A characteristic polynomial for two bosons and an impurity on a single bond

The bond ⟨ij⟩ is 1–2. Two bosons hop with amplitude −t and an impurity with −t′. Two bosons on one site have energy U, and each boson on the impurity's site adds V. Enclose the lowest eigenvalue E₀ for
  (a) t = 2; t′ = 4; U = −2; V = 3
  (b) t = 2; t′ = 1; U = 4; V = −4
  (c) t = 1; t′ = 3; U = 3; V = −2
  (d) t = 2; t′ = 1; U = 8; V = 6

Bounds are rounded outwards (lower ones down, upper ones up). Percentages come from the rounded numbers as printed.

(a) Let ψ depend on the particles' sites, in the order named. No off-diagonal element is positive, so by Perron–Frobenius some ground state is nonnegative and has every symmetry. Up to the site permutation (1 2), and exchanging the bosons, the amplitudes (with their weights) are ψ₁ on [1,1,1] (2), ψ₂ on [1,1,2] (2), ψ₃ on [1,2,1] (4). The weight w counts the configurations that share an amplitude. H is symmetric for the squared norm Σ wψ², and ⟨H⟩ = Σ wψ(Hψ)/Σ wψ². On the amplitudes, H acts as
  (Hψ)₁ = 4ψ₁ − 4ψ₂ − 4ψ₃
  (Hψ)₂ = −4ψ₁ − 2ψ₂ − 4ψ₃
  (Hψ)₃ = −2ψ₁ − 2ψ₂ − ψ₃
The sums of the principal minors, size by size, are 4 − 2 − 1 = 1; −24 − 12 − 6 = −42; −56. So q(x) = det(x − H) = x³ − x² − 42x + 56.

Expand about a whole number just below the spectrum: q(−7 + u) = u³ − 22u² + 119u − 42. The roots u are real because H is Hermitian, and positive because the signs alternate. With cₖ the coefficient of uᵏ, Σ 1/u = −c₁/c₀ and Σ 1/u² = (c₁² − 2c₀c₂)/c₀², and each sum exceeds the term of the lowest root. Σ 1/u = 17/6 gives E₀ ≥ −6.6471 (Newton's step), and Σ 1/u² = (119² − 2·42·22)/42² gives E₀ ≥ −7 + 42/√12313 ≥ −6.6215. The quotient of the sums is a weighted mean of the roots, so E₀ ≤ −7 + 119·42/12313 ≤ −6.5940. The trial state ψ = (3, 5, 3) has Hψ = (−20, −34, −19) and ⟨H⟩ = (−120 − 340 − 228)/(18 + 50 + 36) = −86/13 ≤ −6.6153.

Hence −6.6215 ≤ E₀ ≤ −6.6153, a gap of 0.13% of the trial energy's depth below the best unsymmetrized configuration (at −2). Numerically (uncertified) E₀ ≈ −6.62095, so the upper bound has 91% of the slack.

(b) Now
  (Hψ)₁ = −4ψ₁ − ψ₂ − 4ψ₃
  (Hψ)₂ = −ψ₁ + 4ψ₂ − 4ψ₃
  (Hψ)₃ = −2ψ₁ − 2ψ₂ − 5ψ₃
The minors add to −4 + 4 − 5 = −5; −17 + 12 − 28 = −33; 69. So q(x) = x³ + 5x² − 33x − 69.

Now q(−9 + u) = u³ − 22u² + 120u − 96. Σ 1/u = 5/4 gives E₀ ≥ −8.2000, and Σ 1/u² = (120² − 2·96·22)/96² gives E₀ ≥ −9 + 96/√10176 ≥ −8.0484. Their quotient gives E₀ ≤ −9 + 120·96/10176 ≤ −7.8679. The trial state ψ = (8, 3, 7) has Hψ = (−63, −24, −57) and ⟨H⟩ = (−1008 − 144 − 1596)/(128 + 18 + 196) = −458/57 ≤ −8.0350.

Hence −8.0484 ≤ E₀ ≤ −8.0350, a gap of 0.33% of the trial energy's depth below the best unsymmetrized configuration (at −4). Numerically E₀ ≈ −8.0376, so the lower bound has 81% of the slack.

(c) Now
  (Hψ)₁ = −ψ₁ − 3ψ₂ − 2ψ₃
  (Hψ)₂ = −3ψ₁ + 3ψ₂ − 2ψ₃
  (Hψ)₃ = −ψ₁ − ψ₂ − 5ψ₃
The minors add to −1 + 3 − 5 = −3; −12 + 3 − 17 = −26; 44. So q(x) = x³ + 3x² − 26x − 44.

Now q(−7 + u) = u³ − 18u² + 79u − 58. Σ 1/u = 79/58 gives E₀ ≥ −6.2659, and Σ 1/u² = (79² − 2·58·18)/58² gives E₀ ≥ −7 + 58/√4153 ≥ −6.1000. Their quotient gives E₀ ≤ −7 + 79·58/4153 ≤ −5.8967. The trial state ψ = (6, 4, 9) has Hψ = (−36, −24, −55) and ⟨H⟩ = (−432 − 192 − 1980)/(72 + 32 + 324) = −651/107 ≤ −6.0841.

Hence −6.1000 ≤ E₀ ≤ −6.0841, a gap of 0.39% of the trial energy's depth below the best unsymmetrized configuration (at −2). Numerically E₀ ≈ −6.0846, so the lower bound has 97% of the slack.

(d) Now
  (Hψ)₁ = 20ψ₁ − ψ₂ − 4ψ₃
  (Hψ)₂ = −ψ₁ + 8ψ₂ − 4ψ₃
  (Hψ)₃ = −2ψ₁ − 2ψ₂ + 5ψ₃
The minors add to 20 + 8 + 5 = 33; 159 + 92 + 32 = 283; 555. So q(x) = x³ − 33x² + 283x − 555.

Now q(2 + u) = u³ − 27u² + 163u − 113. Σ 1/u = 163/113 gives E₀ ≥ 2.6932, and Σ 1/u² = (163² − 2·113·27)/113² gives E₀ ≥ 2 + 113/√20467 ≥ 2.7898. Their quotient gives E₀ ≤ 2 + 163·113/20467 ≤ 2.9000. The trial state ψ = (2, 6, 7) has Hψ = (6, 18, 19) and ⟨H⟩ = (24 + 216 + 532)/(8 + 72 + 196) = 193/69 ≤ 2.7972.

Hence 2.7898 ≤ E₀ ≤ 2.7972, a gap of 0.23% of the trial energy's depth below the best unsymmetrized configuration (at 6). Numerically E₀ ≈ 2.79481, so the lower bound has 68% of the slack.